Two unequal rooms joined by two doors

The hard box 0 < x < 4, 0 < y < 4 has a thin hard wall at x = 3, open for 0 < y < 1 and 2 < y < 3. Bound the lowest levels of the continuum −∇².

Bounds, including those on the lowest level's shift, are rounded outwards (lower ones down, upper ones up). Gaps, percentages and the shift come from the printed numbers.

Without the wall, the first levels are π²/8 = 1.234 and 5π²/16 = 3.084. With the doors shut, the first is 25π²/144 = 1.713473. At energy E, the mode sin qy with q = mπ/4 has κ = √(q² − E), and with unit value at the wall and zero at both ends, its slope drops there by D = κ(coth 3κ + coth κ).

Weinstein's method lowers the levels by relaxing ψ = 0 on the wall to the single condition ∫gψ dy = 0. Take g = 7 on (1, 1.25), 5 on (1.25, 1.75), 12 on (1.75, 2), 10 on (3, 3.25) and 2 on (3.25, 4), so that G = ∫g sin qy dy = [7 cos(q) − 2 cos(5q/4) + 7 cos(7q/4) − 12 cos(2q) + 10 cos(3q) − 8 cos(13q/4) − 2 cos(4q)]/q. At E = 1.62:

m | κ | D | G | G²/D ≤
1 | 1.001574i | −6.631 | 8.639 | −11.25
2 | 0.9205 | 2.196 | 0.787 | 0.29
3 | 1.9828 | 4.042 | 0.269 | 0.02
4 | 2.8722 | 5.763 | −6.041 | 6.34
5 | 3.715 | 7.434 | 0.434 | 0.03
6 | 4.53725 | 9.076 | 2.730 | 0.83
7 | 5.348 | 10.70 | −2.382 | 0.54
8 | 6.153 | 12.31 | 0.477 | 0.02
9 | 6.953 | 13.91 | 1.818 | 0.24
10 | 7.750 | 15.50 | 0.909 | 0.06

The later terms add at most 1.82, for a total of at most −1.06. A negative total means that the constraint removes the one level below E, so λ₁ ≥ 1.62. From above, let ψ solve −∇²ψ = Eψ in each room. Across the doors it is piecewise linear, with 0 at the ends and 1 at 0.5 and 3 at 2.5. Its transform is F = [4 sin(q/2) − 2 sin(q) − 6 sin(2q) + 12 sin(5q/2) − 6 sin(3q)]/q². At E = 1.66:

m | κ | D | F | F²D ≤
1 | 1.021347i | −12.518 | 1.5570 | −30.34
2 | 0.89856 | 2.162 | −0.671 | 0.98
3 | 1.9727 | 4.023 | −0.0997 | 0.04
4 | 2.865 | 5.749 | 1.621 | 15.11
5 | 3.710 | 7.424 | −0.080 | 0.05
6 | 4.533 | 9.067 | −0.435 | 1.72
7 | 5.345 | 10.69 | 0.803 | 6.90
9 | 6.950 | 13.90 | −0.486 | 3.29
10 | 7.7476 | 15.495 | 0.1566 | 0.38
11 | 8.543 | 17.09 | 0.017 | 0.01

The modes that the table skips have F = 0. The later terms add at most 1.44, for a total of at most −0.42. This has the sign of ∫|∇ψ|² − Eψ², so λ₁ ≤ 1.66. With several functions of each kind the sums become matrices, whose negative eigenvalues count the levels. The first row below starts afresh, with a constant g on each piece of wall and a single hat function in each door, and later rows subdivide these, most finely near the wall's tips.

functions g, ψ | λ₁ | λ₂ | λ₃ | λ₄ | λ₁'s gap/shift | time
2, 2 | 1.604 to 1.660 | 3.36 to 3.51 | 4.34 to 4.72 | 5.61 to 6.42 | 73% | 0.1 s
7, 5 | 1.628 to 1.647 | 3.464 to 3.489 | 4.52 to 4.65 | 6.17 to 6.33 | 25% | 0.1 s
14, 12 | 1.6347 to 1.6394 | 3.473 to 3.480 | 4.567 to 4.597 | 6.232 to 6.269 | 6.2% | 0.2 s
31, 29 | 1.63682 to 1.63717 | 3.475 to 3.477 | 4.580 to 4.583 | 6.248 to 6.252 | 0.46% | 0.3 s

The shift of λ₁ from the shut room is 0.07630 to 0.07666, and the table divides by the first. That is 16% of what removing the wall would give, with 50% of it open.